A two-electron GaN quantum dot in a magnetic field

Two electrons move in a continuous plane with ħω₀ = 2 meV of parabolic confinement and a perpendicular field of 4 T. GaN is modelled by one band with m* = 0.2, dielectric constant 9.5 and |g*| = 2, taking 1 hartree = 27211.4 meV and μ_B = 0.057884 meV/T as exact. Is the ground state a singlet or a triplet?

Bounds on ε, on energies and on the fields at which levels change order are rounded outwards (lower ones down, upper ones up). Percentages come from the printed bounds.

In meV, ½ħω_c = 0.057884 × 4/0.2 = 1.15768, ħω = √(2² + 1.15768²) = 2.31089, and the effective hartree is 27211.4 × 0.2/9.5² = 60.3023. So the relative motion is p² + r²/4 + λ/r with λ = √(60.3023/2.31089) = 5.10831. If λ/r raises its lowest level of angular momentum m by ε, the energy is 2.31089(2 + m + ε) − 1.15768m, less 2 × 0.057884 × 4 = 0.46307 for the triplets of odd m. Only m ≥ 0 can win.

In the free state, Bazley gives ε ≥ min(λ/⟨r⟩, 2), and first order ε ≤ λ⟨r⟩/(2m + 1). The tangent 1/r ≥ 3/2a − r²/2a³ leaves an oscillator.
m | ⟨r⟩ | Bazley | a | tangent | first order
0 | √(π/2) | 2.000 | 2.3 | 3.3315 + 1(√0.1603 − 1), so 2.731 | 6.403
1 | (3/2)√(π/2) | 2.000 | 2.5 | 3.0650 + 2(√0.3461 − 1), so 2.241 | 3.202
2 | (15/8)√(π/2) | 2.000 | 2.8 | 2.7366 + 3(√0.5346 − 1), so 1.930 | 2.401

Now let f be that state times n powers of r. Rayleigh–Ritz gives upper bounds, and the inner projection λ/r ≥ λ|g⟩⟨g|r|g⟩⁻¹⟨g|, on the functions g = (free Hamiltonian − energy)f, gives lower ones.
m | at λ = 0 | simple bounds | n = 8
0 | 4.622 | [10.932, 19.419] | [12.43834, 12.43835]
1 | 5.312 | [10.490, 12.712] | [11.34975, 11.34976]
2 | 6.928 | [11.549, 12.477] | [11.92418, 11.92419]
The tangent at a = 3.1 puts m = 3 above 11.579 even with the Zeeman term, and rises by about 0.72 for each further m. So the ground state is the m = 1 triplet, with the m = 2 singlet 0.57442 to 0.57444 meV higher. Of the listed m, the simple bounds would leave m = 0, 1 and 2 open.

The first five m have these energies at other fields, where a higher m may lie lower.
B (T) | ħω | λ | m = 0 | m = 1 | m = 2 | m = 3 | m = 4
0 | √(4 + 0²) = 2.000 | 5.491 | [11.115, 11.116] | [11.553, 11.554] | [12.616, 12.617] | [14.009, 14.010] | [15.582, 15.583]
1 | √(4 + 0.28942²) = 2.0208 | 5.463 | [11.205, 11.206] | [11.244, 11.245] | [12.147, 12.148] | [13.151, 13.152] | [14.569, 14.570]
2 | √(4 + 0.5788²) = 2.082 | 5.382 | [11.468, 11.469] | [11.120, 11.121] | [11.890, 11.891] | [12.538, 12.539] | [13.836, 13.837]
6 | √(4 + 1.737²) = 2.649 | 4.771 | [13.838, 13.839] | [12.046, 12.047] | [12.502, 12.503] | [11.992, 11.993] | [13.094, 13.095]
8 | √(4 + 2.3154²) = 3.0596 | 4.440 | [15.497, 15.498] | [13.030, 13.031] | [13.425, 13.426] | [12.446, 12.447] | [13.567, 13.568]
12 | √(4 + 3.473²) = 4.008 | 3.879 | [19.181, 19.182] | [15.431, 15.432] | [15.814, 15.815] | [14.016, 14.017] | [15.296, 15.297]

These selected pairs of levels provably change order:
m | n | between (T) | width/upper end | time
0 and 1 | 2 | not resolved | – | –
0 and 1 | 3 | 1.02 and 1.13 | 9.7% | 0.32 s
0 and 1 | 4 | 1.09973 and 1.10039 | 0.060% | 0.23 s
0 and 1 | 6 | 1.10002 and 1.10003 | 0.00091% | 0.17 s
1 and 3 | 8 | 5.81755 and 5.81756 | 0.00017% | 0.27 s